Choosing N-representability conditions beyond P, Q and G: the valence electrons of BS⁺ at 3.10 Å

BS⁺, with its nuclei 3.10 Å apart along z. We keep 8 electrons in 8 localized RHF/cc-pVDZ orbitals, and freeze the other 12. Filled in the mean field: 1 = s(B), 2 = s(S), 3 = px(S), 4 = py(S). Empty: 5 = pz(B), 6 = px(B), 7 = py(B), 8 = pz(S).

H = Σ h_pq E_pq + ½ Σ (pq|rs)(E_pq E_rs − δ_qr E_ps), where E_pq = a_p†a_q + b_p†b_q, and a and b annihilate up and down electrons. Our bounds are for this finite model, defined by these rounded integrals, with h_pq = h_qp, (pq|rs) = (qp|rs) = (rs|pq) and all others zero. Repulsion integrals under 3 were replaced by their mean field. All energies are in millihartree.
h11 = −2411, h22 = −3626, h33 = −3033, h44 = −3033, h55 = −2179, h66 = −2120, h77 = −2120, h88 = −3081, h12 = −19, h15 = −180, h18 = 58, h25 = 64, h28 = 67, h36 = 94, h47 = 94, h58 = 16
(11|11) = 498, (11|22) = 175, (11|33) = 170, (11|44) = 170, (11|55) = 475, (11|66) = 468, (11|77) = 468, (11|88) = 180, (22|22) = 526, (22|33) = 474, (22|44) = 474, (22|55) = 180, (22|66) = 171, (22|77) = 171, (22|88) = 482, (33|33) = 469, (33|44) = 417, (33|55) = 174, (33|66) = 168, (33|77) = 167, (33|88) = 423, (44|44) = 469, (44|55) = 174, (44|66) = 167, (44|77) = 168, (44|88) = 423, (55|55) = 489, (55|66) = 433, (55|77) = 433, (55|88) = 185, (66|66) = 476, (66|77) = 428, (66|88) = 174, (77|77) = 476, (77|88) = 174, (88|88) = 484
(15|15) = 100, (16|16) = 97, (17|17) = 97, (18|18) = 3, (23|23) = 103, (24|24) = 103, (28|28) = 105, (34|34) = 26, (36|36) = 6, (38|38) = 27, (47|47) = 6, (48|48) = 27, (56|56) = 25, (57|57) = 25, (67|67) = 24
(11|15) = 5, (11|18) = 23, (11|25) = 11, (11|28) = −31, (11|36) = 26, (11|47) = 26, (11|58) = 6, (22|15) = 31, (22|18) = −16, (22|25) = −21, (22|28) = −6, (22|36) = −33, (22|47) = −33, (22|58) = 5, (33|15) = 28, (33|18) = −14, (33|25) = −18, (33|36) = −32, (33|47) = −27, (33|58) = 3, (44|15) = 28, (44|18) = −14, (44|25) = −18, (44|36) = −27, (44|47) = −32, (44|58) = 3, (55|15) = −3, (55|18) = 20, (55|25) = 11, (55|28) = −33, (55|36) = 23, (55|47) = 23, (55|58) = 5, (66|18) = 22, (66|25) = 9, (66|28) = −27, (66|36) = 27, (66|47) = 23, (66|58) = 5, (77|18) = 22, (77|25) = 9, (77|28) = −27, (77|36) = 23, (77|47) = 27, (77|58) = 5, (88|15) = 33, (88|18) = −16, (88|25) = −16, (88|28) = 7, (88|36) = −27, (88|47) = −27, (88|58) = 3
(12|15) = 4, (12|28) = −6, (13|16) = 9, (14|17) = 9, (15|28) = −10, (15|58) = 3, (16|23) = 6, (16|68) = 8, (17|24) = 6, (17|78) = 8, (18|36) = 3, (18|47) = 3, (23|26) = −11, (23|35) = −6, (23|56) = 3, (24|27) = −11, (24|45) = −6, (24|57) = 3, (25|36) = 3, (25|47) = 3, (28|36) = −4, (28|47) = −4, (34|37) = −3, (34|46) = −3, (36|47) = 5, (38|68) = −3, (48|78) = −3

How cheaply can we bound the energy E of the lowest singlet to within 7? The variational 2-RDM (two-electron reduced density matrix) lower bound, or bootstrap, is a semidefinite program. Its unknowns are the one- and two-body moments (expectation values), and it minimizes ⟨H⟩ under conditions that the true state meets. The moments that it finds, the minimizer, need not be those of any state. They can be taken real, and averaged over spin rotations and the changes of orbitals' signs that leave H unchanged. We start with the sum rules ⟨N⟩ = 8, ⟨E_pq N⟩ = 8⟨E_pq⟩ and ⟨S²⟩ = 0, and with ⟨O†O⟩ ≥ 0 for every O that removes two electrons (the P condition), adds two (Q) or moves one (G). At each step we try further conditions, going on to larger ones, up to a limit, if none gains much. We shortlist them by their results, and from that list keep the cheapest that meets the target, or else the cheapest that gains at least half as much as the best.

For orbital 1, say, n1 = E11, m1 = 2 − n1, S1 is its spin, and z1, s1 and d1 project on zero, single and double occupation. A configuration lists the number of electrons in each orbital. The upper bound comes from a truncated configuration-interaction (CI) trial state, here CISDT (up to three electrons moved from 22200002), at −15284.02. Its main configurations, with their weights rounded down, are 22110002 82.0%, 22111001 11.1%, 02112002 2.0%, 02110202 2.0%, 02110022 2.0%, 12111002 0.19%. We build several such states with the help of full CI, which is affordable here, and pick one with a small error. Full CI also guides the search, by showing how much is left to gain. Numbers are computed in floating point unless they are called proved. Proved bounds are rounded outwards. Unproved energies and gains can be off by 1 in their last digit, as we round them so that they add up. Working uses the printed numbers, an expectation value given without working uses the unrounded moments, and a 0 may be a small number rounded.

Step 1. P, Q and G give −15312.31, which leaves a gap of 28.29. We show a few of the moments, rounded, in units of 10⁻³. We mostly pick ones that differ a lot from the trial state's, or that a test below depends on.
moment | meaning | trial state | minimizer
s3 | px(S) singly occupied | 999 | 595
s4 | py(S) singly occupied | 999 | 595
m1n5 | holes in s(B) times electrons in pz(B) | 86 | 205
m1n7 | holes in s(B) times electrons in py(B) | 83 | 158
S3·S4 | spin correlation of px(S) and py(S) | −748 | −378
E61² | a pair from s(B) to px(B) | −257 | −349
E71² | a pair from s(B) to py(B) | −257 | −349
Against the trial state, the minimizer changes the terms of H that move no electrons by +22.0. Among the others, it saves most on moving a pair from s(B) to py(B) (−8.9), then a pair from s(B) to px(B) (−8.9), then a pair from s(B) to pz(B) (−6.0).

To find the numbered tests, we scan thousands of simple inequalities at the minimizer, and pick a few that it breaks, favouring short ones with a large estimated gain.

(1) X = n5 + n6 + n7 − m1, the electrons in s(B), pz(B), px(B) and py(B) less 2, takes integer values, so X² ≥ X.
⟨X⟩ = ⟨n5 + n6 + n7 − m1⟩ = 309 + 93 + 93 − 203 = 292
⟨X²⟩ = ⟨m1 + n5 + n6 + n7 + 2 z1 + 2 d5 + 2 d6 + 2 d7 − 2 m1n5 − 2 m1n6 − 2 m1n7 + 2 n5n6 + 2 n5n7 + 2 n6n7⟩ = 203 + 309 + 93 + 93 + 2(94) + 2(32) + 2(36) + 2(36) − 2(205) − 2(158) − 2(158) + 2(31) + 2(31) + 2(17) = 210
⟨½X(X − 1)⟩ = ½(210) − ½(292) = −41, which is impossible. The trial state gives 2.

(2) An odd number of electrons in s(B), pz(B), px(B) and py(B) leaves a net spin. With Y = m1 − n5 − n6 − n7 + 1 and T = S1 − S5 + S6 − S7, Y + 2Tz is odd, so its square is at least 1, and averaging over rotations gives 3Y² + 4T² ≥ 3.
⟨Y²⟩ = ⟨1 + 3 m1 − n5 − n6 − n7 + 2 z1 + 2 d5 + 2 d6 + 2 d7 − 2 m1n5 − 2 m1n6 − 2 m1n7 + 2 n5n6 + 2 n5n7 + 2 n6n7⟩ = 1000 + 3(203) − 309 − 93 − 93 + 2(94) + 2(32) + 2(36) + 2(36) − 2(205) − 2(158) − 2(158) + 2(31) + 2(31) + 2(17) = 626
⟨T²⟩ = ⟨¾ s1 + ¾ s5 + ¾ s6 + ¾ s7 − 2 S1·S5 + 2 S1·S6 − 2 S1·S7 − 2 S5·S6 + 2 S5·S7 − 2 S6·S7⟩ = ¾(16) + ¾(246) + ¾(22) + ¾(22) − 2(16) + 2(3) − 2(3) − 2(7) + 2(7) − 2(3) = 191.5
⟨3Y² + 4T² − 3⟩ = 3(626) + 4(191.5) − 3000 = −356, which is impossible. The trial state gives 37.

Erdahl's T2 condition is ⟨O†O + OO†⟩ ≥ 0 for any sum O of products of a creator followed by two annihilators. The three-body terms cancel. Braces limit O to some orbitals. Three sets in braces give the orbitals for each of O's three factors. Doublet or quartet limits O to that spin. We can ask that a few orbitals have a positive reduced density matrix, with only the electron numbers and spins that the other orbitals can complete. Its higher moments are new unknowns, shared with any other condition on those orbitals.
A condition's cost is its number of Lagrange multipliers: one for an equation or inequality, and r(r + 1)/2 for each spin block with r rows, which makes 6304 for P, Q and G. Its least eigenvalue is that of its matrix at the current minimizer, in the moments' units, with a row for each distinct product of operators. Its gain is the rise in the bound when we add it and solve again. A density matrix has a row for each allowed state. Higher moments are chosen to make the least eigenvalue as large as possible, even where kept conditions share them.
To search for good orbitals for a type of condition, we estimate the gains of many choices, solve with up to three of the most promising, and list the best. Other candidates may just take the orbitals of a numbered test. In all we solve with 11 conditions, and list 7.
condition | cost | least eigenvalue | gain
(1) alone | 1 | – | 5.49
doublet T2 on {1,5,8}†{1,8}{5,8} | 231 | −31 | 1.73
density matrices of {1,2,8}, {1,4,8} and {1,5,8} | 315 | −3.0 | 5.61
density matrix of {1,5,6,7} | 945 | −0.43 | 10.31
density matrix of {1,5,6,8} | 945 | −0.77 | 6.35
T2 on {1,5,6,8}†{1,8}{1,5,6} | 1200 | −33 | 2.64
quartet T2 on {1,3,5,6,8} | 1275 | −33 | 2.54
We keep (1) alone, and the gap falls to 22.80.

Step 2.
moment | meaning | trial state | minimizer
m8 | holes in pz(S) | 116 | 409
s4 | py(S) singly occupied | 999 | 783
z1 | s(B) empty | 61 | 89
S1·S8 | spin correlation of s(B) and pz(S) | −2 | −26
E63 | an electron from px(S) to px(B) | −13 | 33

(3) The spin of s(B) can't pair fully with px(S), py(S) and pz(S) at once. They have spin j ≤ 3/2, and its product with a spin ½ is at least −(j + 1)/2. So S1·(S3 + S4 + S8) ≥ −(5/4) s1.
⟨(5/4) s1 + S1·S3 + S1·S4 + S1·S8⟩ = (5/4)(17) + (−4) + (−4) + (−26) = −12.75, which is impossible. The trial state gives 4.1. Mixing in 12.75/16.85 ≈ 76% of the trial state would repair it, so alone it can close at most that much of the gap.

(4) The spin of pz(B) can couple to s(B) only while that holds one electron, and S1·S5 is −¾ in a singlet and ¼ in a triplet. So S1·S5 ≤ ¼ s1.
⟨¼ s1 − S1·S5⟩ = ¼(17) − 11 = −6.75, which is impossible. The trial state gives 2.7.

(5) W = S1·S8 − 2 S1·S5 vanishes unless s(B) has an unpaired electron. If only orbital 8 has one too, W ≥ −¾, and if only 5 has, W ≥ −½. If both have, W is −¼ in the quartet and ¼ ± ½√7 in the doublets. So, rounding down, W ≥ −(9/8) s1.
⟨(9/8) s1 + S1·S8 − 2 S1·S5⟩ = (9/8)(17) + (−26) − 2(11) ≈ −28.9, which is impossible. The trial state gives 6.5. So alone it can close at most 28.9/35.4 ≈ 82% of the gap.

We solve with 14 conditions, and list 10.
condition | cost | least eigenvalue | gain
(5) alone | 1 | – | 0.37
(3) alone | 1 | – | 0.62
density matrix of {1,5} | 15 | −3.9 | 0.87
(5) for every choice of orbitals | 336 | – | 0.61
density matrices of {1,5,8}, {4,6,7}, {5,6,8} and {5,7,8} | 420 | −1.9 | 4.75
quartet T2 on {1,5,6,8}†{1,5,6,8}{3,5,6,8} | 820 | −21 | 2.23
density matrix of {1,5,6,7} | 945 | −0.29 | 4.82
density matrix of {1,3,4,8} | 945 | −0.18 | 1.69
doublet T2 on {1,5,7,8}†{5,8}{1,7,8} | 990 | −17 | 1.09
T2 on {1,5,7,8}†{1,8}{5,7,8} | 1200 | −21 | 1.65
We keep the density matrices of {1,5,8}, {4,6,7}, {5,6,8} and {5,7,8}, and the gap falls to 18.05.

Step 3.
moment | meaning | trial state | minimizer
d6 | px(B) doubly occupied | 21 | 35
s4 | py(S) singly occupied | 999 | 415
S3·S4 | spin correlation of px(S) and py(S) | −748 | −240
S3·S6 | spin correlation of px(S) and px(B) | 0 | −36
E43² | a pair from px(S) to py(S) | 0 | −446

(6) The spin of px(B) can't pair fully with px(S) and py(S) at once. They have spin j ≤ 1. So S6·(S3 + S4) ≥ −s6.
⟨s6 + S3·S6 + S4·S6⟩ = 36 + (−36) + (−8) = −8, which is impossible. The trial state gives 0.3.

(7) W = 2 S3·S6 + S4·S6 vanishes unless px(B) has an unpaired electron. If only orbital 3 has one too, W ≥ −3/2, and if only 4 has, W ≥ −¾. If both have, W is ¾ in the quartet and −¾ ± ½√3 in the doublets. So, rounding down, W ≥ −(13/8) s6.
⟨(13/8) s6 + 2 S3·S6 + S4·S6⟩ = (13/8)(36) + 2(−36) + (−8) = −21.5, which is impossible. The trial state gives 1.

We solve with 13 conditions, and list 9.
condition | cost | least eigenvalue | gain
(7) alone | 1 | – | 0.16
density matrix of {3,4,6} | 105 | −1.2 | 0.23
(6) for every choice of orbitals | 168 | – | 0.15
(7) for every choice of orbitals | 336 | – | 0.20
T2 on {3,6,7}†{3,4}{6,7} | 378 | −24 | 0.36
density matrices of {1,3,6}, {3,5,6}, {3,6,7} and {3,6,8} | 420 | −0.94 | 0.50
density matrix of {1,5,6,7} | 945 | −0.30 | 3.77
quartet T2 on {1,3,6,7,8}†{1,4,6,7}{3,4,6,7} | 1275 | −25 | 0.92
doublet T2 on {1,3,6,8}†{1,5,6}{1,5,8} | 1596 | −12 | 0.34
We keep the density matrix of {1,5,6,7}, and the gap falls to 14.28.

Step 4. The unit is now 10⁻⁴.
moment | meaning | trial state | minimizer
d6 | px(B) doubly occupied | 211 | 288
s3 | px(S) singly occupied | 9989 | 5918
s4 | py(S) singly occupied | 9989 | 5648
S3·S6 | spin correlation of px(S) and px(B) | 0 | −341
E63 | an electron from px(S) to px(B) | −134 | 561
Against the trial state, the minimizer changes the terms of H that move no electrons by +31.9. Among the others, it saves most on moving an electron from px(S) to px(B) (−8.6), then an electron from py(S) to py(B) (−7.8), then a pair from px(S) to py(S) (−6.7).

(8) Let T = S2 + S3 + S6, the spin of s(S), px(S) and px(B), and X = s3 − s2 − s6. If just 3 is singly occupied, X = 1 and a spin is left over, so T² ≥ ¾. Otherwise X ≤ 0. So T² ≥ ¾X.
⟨T² − ¾X⟩ = ⟨(3/2) s2 + (3/2) s6 + 2 S2·S3 + 2 S2·S6 + 2 S3·S6⟩ = (3/2)(9) + (3/2)(298) + 2(3) + 2(0) + 2(−341) = −215.5, which is impossible. The trial state gives 23.1.

T1 is like T2, but for products of three annihilators. T2′ extends T2 by letting each of its two squares add its own single annihilators, on any of the same orbitals, to O.
We solve with 30 conditions, and list 12. From a long list like this one we also drop some at random, but never the best of all.
condition | cost | least eigenvalue | gain
density matrix of {2,3,6} | 105 | −7.8 | 0.32
(8) for every choice of orbitals | 168 | – | 0.20
quartet T2 on {1,6,7}†{1,4,6,7}{3,4,6,7} | 465 | −170 | 0.53
doublet T2 on {3,4,6,7}†{6,7}{3,4,6,7} | 1176 | −168 | 0.21
quartet T2 on {1,3,6,7,8}†{1,4,6,7}{3,4,6,7} | 1275 | −202 | 0.63
density matrices of {1,3,6,8} and {3,4,6,7} | 1890 | −5.6 | 1.25
T1 on {1,4,5,6,7,8} | 2695 | −113 | 0.12
quartet T2 on {1,3,4,6,7,8}†{1,4,5,6,7,8}{3,4,5,6,7,8} | 8001 | −240 | 1.32
quartet T2 on {2,4,6,7,8}†{1,3,4,5,6,7,8}{2,3,4,5,6,7,8} | 9870 | −226 | 0.89
all of T1 | 15792 | −209 | 0.77
T2′ on {1,3,4,5,6,7,8}†{5,6,7,8}{1,3,4,5,6,7} | 49329 | −352 | 4.75
doublet T2 on {1,3,4,5,6,7,8}†{1,3,5,6,7,8}{1,4,5,6,7,8} | 54285 | −250 | 5.18
We keep T2′ on {1,3,4,5,6,7,8}†{5,6,7,8}{1,3,4,5,6,7}, and the gap falls to 9.53.

Step 5.
moment | meaning | trial state | minimizer
s3 | px(S) singly occupied | 9989 | 3122
s4 | py(S) singly occupied | 9989 | 3132
S3·S4 | spin correlation of px(S) and py(S) | −7484 | −1906
E58 | an electron from pz(S) to pz(B) | −4377 | −4955
E43² | a pair from px(S) to py(S) | 0 | −6142

We solve with 5 conditions, and list 4.
condition | cost | least eigenvalue | gain
density matrix of {1,2,5,8} | 945 | −0.39 | 0.47
density matrices of {1,2,5,8} and {2,5,7,8} | 1890 | −0.39 | 0.47
doublet T2 on {1,3,4,5,6,7,8}†{1,3,5,6,7,8}{1,4,5,6,7,8} | 54285 | −52 | 0.68
T2 on {1,2,3,5,6,7,8}†{2,3,6,7}{1,2,3,4,5,8} | 58464 | −12 | 0.28
The last addition has cut the gain of doublet T2 on {1,3,4,5,6,7,8}†{1,3,5,6,7,8}{1,4,5,6,7,8} from 5.18 to 0.68. We keep the density matrix of {1,2,5,8}, and the gap falls to 9.06.

Step 6.
moment | meaning | trial state | minimizer
s3 | px(S) singly occupied | 9989 | 2750
s4 | py(S) singly occupied | 9989 | 2746
S3·S4 | spin correlation of px(S) and py(S) | −7484 | −1693
E58 | an electron from pz(S) to pz(B) | −4377 | −4987
E43² | a pair from px(S) to py(S) | 0 | −6848

condition | cost | least eigenvalue | gain
T2 on {1,3,4,5,6,7,8}†{1,3,6,7}{1,4,6,7} | 15526 | −48 | 0.07
quartet T2 | 25200 | −65 | 0.27
doublet T2 on {1,3,4,5,6,7,8}†{1,3,4,5,7,8}{1,3,5,6,7,8} | 54285 | −48 | 0.59
doublet T2 on {1,3,4,5,6,7,8}†{1,3,5,6,7,8}{1,4,5,6,7,8} | 54285 | −49 | 0.74
We keep doublet T2 on {1,3,4,5,6,7,8}†{1,3,5,6,7,8}{1,4,5,6,7,8}, and the gap falls to 8.32.

In one more step we solve with 4 conditions, but the one that we would keep narrows the gap by only 2%. We stop without it.

These six additions cost 105925, and fall short of the target. Leaving out each addition in turn would lose 0.00, 0.02, 0.27, 0.14, 0.53 and 0.74. For comparison, P, Q and G would leave 23.63 with all of T1 at a cost of 15792, or 10.92 with all of T2′ at a cost of 164856.

For the conditions that we kept, the Lagrange multipliers write H as a constant plus terms with nonnegative expectation values (a sum-of-squares certificate, too long to print). Rounding them and the trial state, checking in exact arithmetic and rounding the result outwards proves −15292.34 ≤ E ≤ −15284.01.
Evaluating the certificate in the trial state shows where the remaining gap is, rounded so as to add up: 1.80 in P, 0.14 in Q, 2.14 in G, 0.02 in the density matrices of {1,5,8}, {4,6,7}, {5,6,8} and {5,7,8}, 0.56 in the density matrix of {1,5,6,7}, 1.35 in T2′ on {1,3,4,5,6,7,8}†{5,6,7,8}{1,3,4,5,6,7}, 0.19 in the density matrix of {1,2,5,8} and 2.12 in doublet T2 on {1,3,4,5,6,7,8}†{1,3,5,6,7,8}{1,4,5,6,7,8}. The other condition has under 0.01. Full CI gives −15289.90, so 5.88 of the gap is the trial state's own error.